The Neumann gap of a polyomino of 22 squares

· · · · · A B · · ·
· · · · · C D · · ·
· · · · E F G H I J
K L M N O P Q R · ·
· · · S T · U V · ·

With ∂ψ/∂n = 0 on the boundary of these 22 unit squares, the continuum −∇² has λ₁ = 0. Bound λ₂. Where is its eigenfunction steepest?

Bounds are rounded outwards (lower ones down, upper ones up). Widths come from the printed bounds.

Let m be the mean of ψ on a square. Over adjacent pairs, Σ(m − m′)² ≤ ∫|∇ψ|², and the variance within the squares is at most ∫|∇ψ|²/π². Adding the variances between and within them gives 1/λ₂ ≤ 1/a + 1/π², where a is the gap of the squares' graph Laplacian.

Dropping BD, DG, EO, GQ, HR, ST and UV leaves a tree. Join every pair of squares by its path. By Cauchy–Schwarz, 22/a is at most the largest total length of the paths through one link.

link | smaller side | sizes | each side's summed distances to it | total length
FP | ABCDEFGHIJ | 10, 12 | 19, 28 | 10×12 + 12×19 + 10×28 = 628
OP | KLMNOST | 7, 15 | 13, 37 | 7×15 + 15×13 + 7×37 = 559
NO | KLMNS | 5, 17 | 7, 53 | 5×17 + 17×7 + 5×53 = 469
FG | GHIJ | 4, 18 | 6, 49 | 4×18 + 18×6 + 4×49 = 376
CF | ABCD | 4, 18 | 4, 51 | 4×18 + 18×4 + 4×51 = 348
PQ | QRUV | 4, 18 | 4, 49 | 4×18 + 18×4 + 4×49 = 340
MN | KLM | 3, 19 | 3, 71 | 3×19 + 19×3 + 3×71 = 327
GH | HIJ | 3, 19 | 3, 67 | 3×19 + 19×3 + 3×67 = 315
LM | KL | 2, 20 | 1, 90 | 2×20 + 20×1 + 2×90 = 240
HI | IJ | 2, 20 | 1, 86 | 2×20 + 20×1 + 2×86 = 232
AC | AB | 2, 20 | 1, 70 | 2×20 + 20×1 + 2×70 = 200
QR | RV | 2, 20 | 1, 68 | 2×20 + 20×1 + 2×68 = 196
KL | K | 1, 21 | 0, 110 | 21 + 110 = 131
IJ | J | 1, 21 | 0, 106 | 21 + 106 = 127
AB | B | 1, 21 | 0, 90 | 21 + 90 = 111
RV | V | 1, 21 | 0, 88 | 21 + 88 = 109
NS | S | 1, 21 | 0, 76 | 21 + 76 = 97
CD | D | 1, 21 | 0, 72 | 21 + 72 = 93
QU | U | 1, 21 | 0, 70 | 21 + 70 = 91
OT | T | 1, 21 | 0, 64 | 21 + 64 = 85
EF | E | 1, 21 | 0, 58 | 21 + 58 = 79

So a ≥ 11/314 and λ₂ ≥ 0.0349. The full Laplacian has the diagonal (2, 2, 3, 3, 2, 4, 4, 3, 2, 1, 1, 2, 2, 3, 4, 3, 4, 3, 2, 2, 2, 2). With 0.102 taken off it, the pivots are 1.90, 1.37, 2.17, 1.29, 1.90, 2.59, 2.26, 2.45, 1.49, 0.227, 0.898, 0.784, 0.623, 1.29, 2.43, 1.60, 1.96, 0.631, 0.321, −12.4, 1.43, 0.0087. Only T's is negative, so a > 0.102 and λ₂ ≥ 0.100. From above, try a bilinear ψ with these corner values:

  ·   ·   ·   ·   ·  −5  −5  −5   ·   ·   ·
  ·   ·   ·   ·   ·  −5  −5  −5   ·   ·   ·
  ·   ·   ·   ·   1  −2  −4  −6  −8 −10 −11
 22  21  17  11   4   0  −3  −6  −8 −10 −11
 22  21  17  10   6   2  −4  −6  −7   ·   ·
  ·   ·   ·   8   7   6  −6  −6  −7   ·   ·

Summed from A to V, ∫|∇ψ|² = (0 + 0 + 34 + 10 + 112 + 52 + 40 + 24 + 24 + 6 + 6 + 96 + 256 + 192 + 120 + 132 + 40 + 16 + 48 + 84 + 16 + 6)/6 = 219, ∫ψ² = (900 + 900 + 592 + 904 + 76 + 208 + 832 + 1776 + 2928 + 3972 + 16644 + 13044 + 6934 + 2256 + 384 + 120 + 832 + 1648 + 2184 + 1032 + 1096 + 1524)/36 = 3377/2 and ∫ψ = 3/2. Without its mean, ψ gives λ₂ ≤ 0.130. On triangles of diameter h, Crouzeix–Raviart elements with Liu's correction, and conforming linear ones, give these lower and upper bounds:

h | edges | lower | upper | width/upper | time
1 | 148 | 0.106 | 0.130 | 18% | 9 ms
1/2 | 560 | 0.1135 | 0.1224 | 7.3% | 20 ms
1/4 | 2176 | 0.1161 | 0.1197 | 3.0% | 40 ms
1/8 | 8576 | 0.1172 | 0.1186 | 1.2% | 0.3 s (also bounding λ₃ to λ₆)

As the last mesh also gives λ₃ ≥ 0.295, the level is simple. An accurate trial state spends these percentages of its kinetic energy in each square, uncertified:

 ·  ·  ·  ·  · <1 <1  ·  ·  ·
 ·  ·  ·  ·  ·  2  1  ·  ·  ·
 ·  ·  ·  ·  7  6  2  2  2 <1
 1  7 16 16 14 12  3  1  ·  ·
 ·  ·  ·  3  4  ·  1 <1  ·  ·

M, N and O take 46% of it, on 14% of the area.